A strict-correlation bound on the ground state of five electrons hopping on 8 sites of a honeycomb lattice

A finite lattice model has five spin-½ electrons, at most two per site. Along two unit vectors at 60°, the sites are A (1,0), B (2,0), C (0,1), D (2,1), E (3,1), F (0,2), G (1,2), H (3,2):

   A B
  C   D E
   F G   H

The softened Coulomb pair energy 500/√(r² + 9) is rounded to w = 158, 144, 139, 125, 118, 109, 107 at squared distances r² = 1, 3, 4, 7, 9, 12, 13. A pair on one site has w = 167. An attraction −w to G (−167 on the site itself) gives the rounded site energies v = A −139, B −144, C −144, D −158, E −144, F −158, G −167, H −139. With n_i counting the particles on site i, the Hamiltonian is Ĥ = T + Σ v_i n_i + W, where W is the total repulsion and T hops with amplitude −t = −50 along the bonds AB, AC, BD, CF, DE, DG, EH, FG. E₀ is its lowest eigenvalue.

Bounds are rounded outwards (lower ones down, upper ones up). Gaps come from the printed numbers.

The pair energies are
    A   B   C   D   E   F   G   H
A 167 158 158 144 125 144 139 109
B     167 144 158 144 139 144 125
C         167 139 118 158 144 107
D             167 158 144 158 144
E                 167 125 144 158
F                     167 158 118
G                         167 139
H                             167

Upper bounds. Without hopping, the best configuration (list of occupied sites) is ACFHH, with repulsion 158 + 144 + 109 + 109 + 158 + 107 + 107 + 118 + 118 + 167 = 1295 and site energy −719, so E₀ ≤ 576. A trial vector from diagonalizing 1568 states of least |S_z| gives E₀ ≤ 251.92, with ⟨n⟩ = A 0.72, B 0.37, C 0.64, D 0.37, E 0.79, F 0.80, G 0.47, H 0.84. Gaps are relative to the 324.08 that hopping gains.

Lower bounds. For any potential u, Ĥ = (T + Σ (v_i + u_i) n_i) + (W − Σ u_i n_i). The first part describes free fermions, and is at least the sum of its lowest filled levels, which are rounded down here. The second is classical, and is at least its minimum over the 504 configurations.
1. Take u = 0. The filled levels sum to −2·260.37 − 2·218.16 − 200.96 = −1158.02. The classical minimum is 1294, at AAFHH. So E₀ ≥ 135.98 (gap 36%).
2. Take u = −v, which leaves bare hopping. The filled levels sum to −2·106.79 − 2·70.72 − 50.00 = −405.02. The classical minimum is 1295 − 719 = 576, at ACFHH. So E₀ ≥ 170.98 (gap 25%).
3. Take the mean field of the trial occupations, Σ_{j≠i} w_ij ⟨n_j⟩ + 83.5⟨n_i⟩, rounded and shifted: u = (43, 92, 48, 116, 43, 47, 99, 0). The filled levels sum to −2·191.00 − 2·178.01 − 135.88 = −873.90. The classical minimum is 1509 − 471 = 1038, at BCDDG. So E₀ ≥ 164.10 (gap 27%).
4. Maximize over u, which is Kohn–Sham theory with the strictly correlated functional, and round: u = (38, 57, 35, 80, 40, 50, 74, 0). The filled levels sum to −2·203.61 − 2·181.85 − 147.70 = −918.62. The classical minimum is 1373 − 219 = 1154, at ABFGH (tied with ACDGH, ACEGH, ADDFH, AEEFF, AEEFG, BCDFH and BCEFH). So E₀ ≥ 235.38 (gap 5.1%).

Before u is rounded, mixtures of the free ground states and of the classical minima share one density, A 0.70, B 0.41, C 0.63, D 0.41, E 0.75, F 0.76, G 0.49, H 0.86 (uncertified; rounding makes them total 5.01). The determinant of the filled levels is itself a trial state, with energy at most 254.4. The gap of 16.54 has two sources: the trial vector lies 1.87 above step 4's sum of levels and 14.67 above its classical minimum. Eight of the vector's likeliest configurations are
configuration | repulsion W | Σu | W − Σu above its minimum | probability
ACEFH | 1320 | 163 | 3 | 0.043
ACEGH | 1341 | 187 | 0 | 0.029
AEFGH | 1359 | 202 | 3 | 0.026
AEFFH | 1333 | 178 | 1 | 0.025
BCEFH | 1336 | 182 | 0 | 0.024
ACEEF | 1363 | 203 | 6 | 0.020
ACDFH | 1365 | 203 | 8 | 0.019
ACFHH | 1295 | 123 | 18 | 0.019

Changing the hopping, with u optimized anew and each gap relative to that hopping's gain:
t | E₀ ≥, with u = 0 | E₀ ≥, best u | E₀ ≤ | gap
3 | 481.3 | 565.12 | 568.76 | 50%
10 | 445.7 | 527.67 | 534.48 | 16%
30 | 295.1 | 387.62 | 401.77 | 8.1%
50 | 135.9 | 235.38 | 251.92 | 5.1%
100 | −266.9 | −160.53 | −141.37 | 2.7%
300 | −1885.5 | −1772.93 | −1752.06 | 0.90%